An acceptor in a spherical valence band

The Luttinger parameters are γ₁ = 1 and γ₂ = γ₃ = 0.1. With spin-3/2 matrices J, in effective atomic units, H = 0.625p² − 0.1(p·J)² − 1/r. Enclose E, the second level with total angular momentum F = 3/2 and even parity, in the 3D continuum.

Bounds are rounded outwards (lower ones down, upper ones up), and each ε up to which W ≥ 0 is proved is rounded down. Gaps and percentages come from the printed numbers.

The bands' inverse masses are 0.8 and 1.2. The kinetic energy is ½p·Gp for a 12×12 matrix G, whose symmetric choice has eigenvalues 0.6 (×4), 1.1 (×6) and 1.5 (×2). The momenta commute, so 0.2iε_abc J_c can be added to G_ab for free, which makes them 0.8 (×10) and 2 (×2).

The kinetic energy is at least 0.4p², and the sector's second Coulomb level has n = 2, so E ≥ −1/(2·0.8·2²) ≥ −0.1563.

To prove E ≥ ε, show that H − ε has at most one negative eigenvalue. For a share t of the kinetic energy, write H − ε = [t(p² + λ²)/2 − 1/r] + W. The bracket is diagonal in the Sturmians, which are Coulomb functions with the common exponent λ and ⟨1/r⟩ = 1. Its entries are tλn − 1, with n = radial nodes + ℓ + 1, so only the first few are negative. W is a sum of squares ‖Xψ‖². Projecting each Xψ on a few Sturmians can only lower it, and leaves a finite matrix (Bazley–Fox).

Take t = 0.79, λ = 0.59 and ε = −0.1375, so that W = ½p·(G − 0.79)p + 0.0000005. Drop the last term, which is positive. Let c₁ to c₁₀ be ψ's coefficients on (nℓ) = 1s, 2s, 3s, 3d, 4s, 4d, 5s, 5d, 6s, 6d. The bracket is nonnegative on all others, and on these it gives
  −0.5339c₁² − 0.0678c₂² + 0.3983c₃² + 0.3983c₄² + 0.8644c₅² + 0.8644c₆² + 1.3305c₇² + 1.3305c₈² + 1.7966c₉² + 1.7966c₁₀².
Projected on n ≤ 5, the term in p·(G − t)p adds
  0.06018(c₁ + (31√2/68)c₂ − (3√3/34)c₃ + (5√30/17)c₄ − (4/17)c₅ + (20√5/51)c₆ − (5√5/34)c₇ + 0.5859c₈ − (5√6/68)c₉ + 0.2870c₁₀)²
  + 0.08473(c₂ + (25√6/93)c₃ − 0.1983c₄ − (8√2/31)c₅ + (40√10/93)c₆ − (5√10/31)c₇ + 0.9088c₈ − (5√3/31)c₉ + 0.4452c₁₀)²
  + 0.09992(c₃ − (2√10/21)c₄ + (3√3/10)c₅ − (2√15/35)c₆ − (√15/5)c₇ + (2√210/21)c₈ − (3√2/10)c₉ + (4√35/35)c₁₀)²
  + 0.01713(c₄ + 0.3836c₆ − 0.06576c₈ − 0.03222c₁₀)²
  + 0.09293(c₅ − (4√5/21)c₆ − (√6/3)c₉ + (8√105/63)c₁₀)²
  + 0.01894(c₆ + 0.3974c₈ − 0.08397c₁₀)²
  + 0.01713(c₈ + (√6/4)c₁₀)²
  + 0.009974(c₁₀)².
The sum has the diagonal −0.474, 0.0419, 0.536, 0.584, 0.999, 1.11, 1.42, 1.63, 1.89, 2.04. Eliminating c₁₀ down to c₁ gives the pivots 2.04, 1.88, 1.62, 1.40, 1.10, 0.976, 0.578, 0.500, 0.0097, −0.551. With only one negative pivot, E ≥ −0.1375.

Now every square is projected on n ≤ N + 1. The upper bound is Rayleigh–Ritz's on n ≤ N, with its own λ, and both are checked in interval arithmetic.
N | functions | λ | t | lower | upper | gap/binding | seconds, given λ
2 | 2 | 0.6 | 0.78 | −0.1409 | −0.1250 | 0.12 | 0.1
3 | 4 | 0.55 | 0.79 | −0.1377 | −0.1270 | 0.081 | 0.1
5 | 8 | 0.55 | 0.79 | −0.1341 | −0.13164 | 0.019 | 0.1
7 | 12 | 0.55 | 0.79 | −0.13304 | −0.13209 | 0.0072 | 0.1
10 | 18 | 0.55 | 0.79 | −0.13255 | −0.132184 | 0.0028 | 0.2
14 | 26 | 0.55 | 0.79 | −0.13235 | −0.132196 | 0.0012 | 0.2
20 | 38 | 0.55 | 0.79 | −0.132255 | −0.1321991 | 4.2e-4 | 0.2
28 | 54 | 0.55 | 0.79 | −0.132222 | −0.1321996 | 1.7e-4 | 0.2
40 | 78 | 0.55 | 0.79 | −0.1322075 | −0.1321996 | 6.0e-5 | 0.3
56 | 110 | 0.55 | 0.79 | −0.1322027 | −0.1321997 | 2.3e-5 | 0.4
80 | 158 | 0.55 | 0.79 | −0.1322008 | −0.1321997 | 8.3e-6 | 0.6
The binding energy obeys 0.1321997 ≤ −E ≤ 0.1322008, and relative gaps use its lower end. The earlier lower bounds fall short of the best upper one by 18% (heaviest mass) and 4.0% (the worked projection).

At N = 56 and λ = 0.55, a small t leaves more Sturmians with tλn < 1, and a large t makes W ≥ 0 fail sooner:
t | 1/(tλ) | W ≥ 0 is proved up to ε = | lower
0.08 | 22.7 | −0.0121 | −0.13255
0.2 | 9.09 | −0.0303 | −0.132266
0.4 | 4.55 | −0.0605 | −0.132222
0.79 | 2.30 | −0.1195 | −0.1322027

The best Ritz function's moments (uncertified) are ⟨1/r⟩ ≈ 0.264, ⟨r⟩ ≈ 5.65 and ⟨p²⟩ ≈ 0.294. The weights of ℓ = 0 and 2 are 0.9806 and 0.0194.

Other levels, bounded the same way:
sector | level | lower | upper | level − E ≥ | ≤
F = 3/2, odd | 1 | −0.15121 | −0.15119 | −0.01902 | −0.01898
F = 5/2, odd | 1 | −0.12569 | −0.12568 | 0.00650 | 0.00653
F = 5/2, even | 1 | −0.06645 | −0.06644 | 0.06574 | 0.06577
F = 3/2, even | 1 | −0.51873 | −0.51871 | −0.38654 | −0.38650

Varying a factor on γ₂ and γ₃:
factor | binding at least | at most
0.3 | 0.12563 | 0.12564
0.6 | 0.12755 | 0.12756
0.9 | 0.13080 | 0.13082
1 | 0.13219 | 0.13221